One electron in C₂Li₃²⁰⁺, with neighbouring nuclei 0.5 bohr apart

Nuclei of charges 6, 6, 3, 3 and 3 are fixed at the two apices and then the waist of a triangular bipyramid with all edges 0.5 bohr. In atomic units and in the continuum, an electron has h = −∇²/2 − Σ Zₖ/rₖ. Bound its lowest level E.

Final and intermediate bounds are rounded outwards (lower ones down, upper ones up), with their coefficients rounded in the safe direction and distances between nuclei down. Gaps come from the printed bounds.

1. The united atom. With kinetic shares 2/7, 2/7, 1/7, 1/7, 1/7, h is an average of atoms of charge 21, so E ≥ −21²/2 = −220.5.

2. One function on each nucleus. With K = (κ² − ∇²)/2, each 1/rₖ is K/κ on e^(−κrₖ) and at most K/(2κ) on its K-orthogonal complement (Coulomb Sturmians). In K's inner product their normalized overlap is S = (1 + κd)e^(−κd) at distance d. So h's nth level is at least −κ²/2 if Σ Zₖ + λₙ ≤ 2κ, where λₙ is the nth largest eigenvalue of SₖₗZₗ.
At κ = 13.6, S is at most 0.0087 (d = 0.5) and 0.0002 (d = 0.5√(8/3)), and λ₁ is at most the largest row sum with the weights 1, 1, 0.035, 0.035, 0.035:
nuclei 1 and 2: 6 + 0.315·0.0087 + 6·0.0002 ≤ 6.004
nuclei 3, 4 and 5: 3 + (12.21·0.0087)/0.035 ≤ 6.036
As 21 + 6.036 ≤ 2·13.6, E ≥ −13.6²/2 = −92.48.

3. A ball around each nucleus. For any vector field F, −∇² ≥ div F − F². Take F outward, of size Z(1 − x²) with x = r/a, in disjoint balls of radius a, and zero outside. In a ball that leaves the potential −W, with W ≤ Z²(1 − x²)²/2 + 2Zx/a + Σ Zₖ/(dₖ − ax), summed over the other nuclei at distances dₖ. That sum is convex, so it lies below its chord. The resulting quartic is convex for x ≥ 0.6, and below that x² − x⁴/2 ≥ 0.82x². Outside the balls the attraction is harmonic, so it peaks on a surface, where it's below W. Hence E ≥ −max W.
Nuclei 1 and 2, a = 0.275: the chord runs from 9/0.5 + 6/0.8164 ≤ 25.35 to 9/0.225 + 6/0.5414 ≤ 51.09, so
W ≤ 43.35 + 69.38x − 36x² + 18x⁴ ≤ max(43.35 + 0.6·69.38 − 0.36·29.52, 94.73) = 94.73.
Nuclei 3, 4 and 5, a = 0.225: the chord runs from 18/0.5 = 36 to 18/0.275 ≤ 65.46, so
W ≤ 40.5 + 56.13x − 9x² + 9x⁴/2 ≤ max(40.5 + 0.6·56.13 − 0.36·7.38, 92.13) = 92.13.
So E ≥ −94.73.

4. A trial state. Put (3 + 3s + s²)e^(−s) at the centre of charge, with s = 8r. Its kinetic energy is (3/22)·8², and its potential is 8·v(s), with v = 1/s − (1/s + 148/99 + 98s/99 + 4s²/11 + 2s³/27 + 2s⁴/297)e^(−2s).
Charge 9 at distance 0.5√(1/3): s ≤ 2.3095 and v ≥ 0.36141.
Charge 12 at distance 0.5√(2/3): s ≤ 3.2660 and v ≥ 0.28833.
So E ≤ (3/22)·8² − 8·(9·0.36141 + 12·0.28833) ≤ −44.97.

Result: −92.48 ≤ E ≤ −44.97. Relative to the trial state's total binding, 44.97, the gaps are 390% (united atom), 106% (Sturmians) and 111% (balls). A Gaussian basis gives −47.96 (uncertified), 44.52 above the lower bound and 2.99 below the upper. The nuclei repel by 135/0.5 + 36/(0.5√(8/3)) ≥ 314.09, so the total is at least 221.61, above the −18 of separated nuclei.

Second case. Nuclei of charges 6, 6, 3, 3 and 3 are fixed at the two apices and then the waist of a triangular bipyramid with all edges 1.2 bohr.

1. The united atom. As in the last case.

2. A ball around each nucleus.
Nuclei 1 and 2, a = 0.66: the chord runs from 9/1.2 + 6/1.959 ≤ 10.57 to 9/0.54 + 6/1.299 ≤ 21.29, so
W ≤ 28.57 + 28.91x − 36x² + 18x⁴ ≤ max(28.57 + 28.91²/(4·29.52), 39.48) = 39.48.
Nuclei 3, 4 and 5, a = 0.54: the chord runs from 18/1.2 = 15 to 18/0.66 ≤ 27.28, so
W ≤ 19.5 + 23.40x − 9x² + 9x⁴/2 ≤ max(19.5 + 0.6·23.40 − 0.36·7.38, 38.4) = 38.4.
So E ≥ −39.48.

3. A trial state. Put e^(−s) at nucleus 1, with s = 6r. Its kinetic energy is (1/2)·6², and its potential is 6·v(s), with v = 1/s − (1/s + 1)e^(−2s).
Charge 6 at the centre: v = 1.
Charge 9 at distance 1.2: s = 7.2 and v ≥ 0.13888.
Charge 6 at distance 1.2√(8/3): s ≤ 11.758 and v ≥ 0.085048.
So E ≤ (1/2)·6² − 6·(6 + 9·0.13888 + 6·0.085048) ≤ −28.56.

Result: −39.48 ≤ E ≤ −28.56. Relative to the trial state's total binding, 28.56, the gaps are 672% (united atom) and 38.2% (balls). The nuclei repel by 135/1.2 + 36/(1.2√(8/3)) ≥ 130.87, so the total is at least 91.39, above the −18 of separated nuclei.

Third case. Nuclei of charges 6, 6, 3, 3 and 3 are fixed at the two apices and then the waist of a triangular bipyramid with all edges 3 bohr.

1. The united atom. As in the last case.

2. A ball around each nucleus.
Nuclei 1 and 2, a = 1.5: the chord runs from 9/3 + 6/4.898 ≤ 4.225 to 9/1.5 + 6/3.398 ≤ 7.766, so
W ≤ 22.225 + 11.55x − 36x² + 18x⁴ ≤ max(22.225 + 11.55²/(4·29.52), 15.775) ≤ 23.36.
Nuclei 3, 4 and 5, a = 1.5: the chord runs from 18/3 = 6 to 18/1.5 = 12, so
W ≤ 10.5 + 10x − 9x² + 9x⁴/2 ≤ max(10.5 + 0.6·10 − 0.36·7.38, 16) = 16.
So E ≥ −23.36.

3. A trial state. Put e^(−s) at nucleus 1, with s = 6r. Its kinetic energy is (1/2)·6², and its potential is 6·v(s), with v = 1/s − (1/s + 1)e^(−2s).
Charge 6 at the centre: v = 1.
Charge 9 at distance 3: s = 18 and v ≥ 0.055555.
Charge 6 at distance 3√(8/3): s ≤ 29.394 and v ≥ 0.034020.
So E ≤ (1/2)·6² − 6·(6 + 9·0.055555 + 6·0.034020) ≤ −22.22.

Result: −23.36 ≤ E ≤ −22.22. Relative to the trial state's total binding, 22.22, the gaps are 892% (united atom) and 5.1% (balls). The nuclei repel by 135/3 + 36/(3√(8/3)) ≥ 52.34, so the total is at least 28.98, above the −18 of separated nuclei.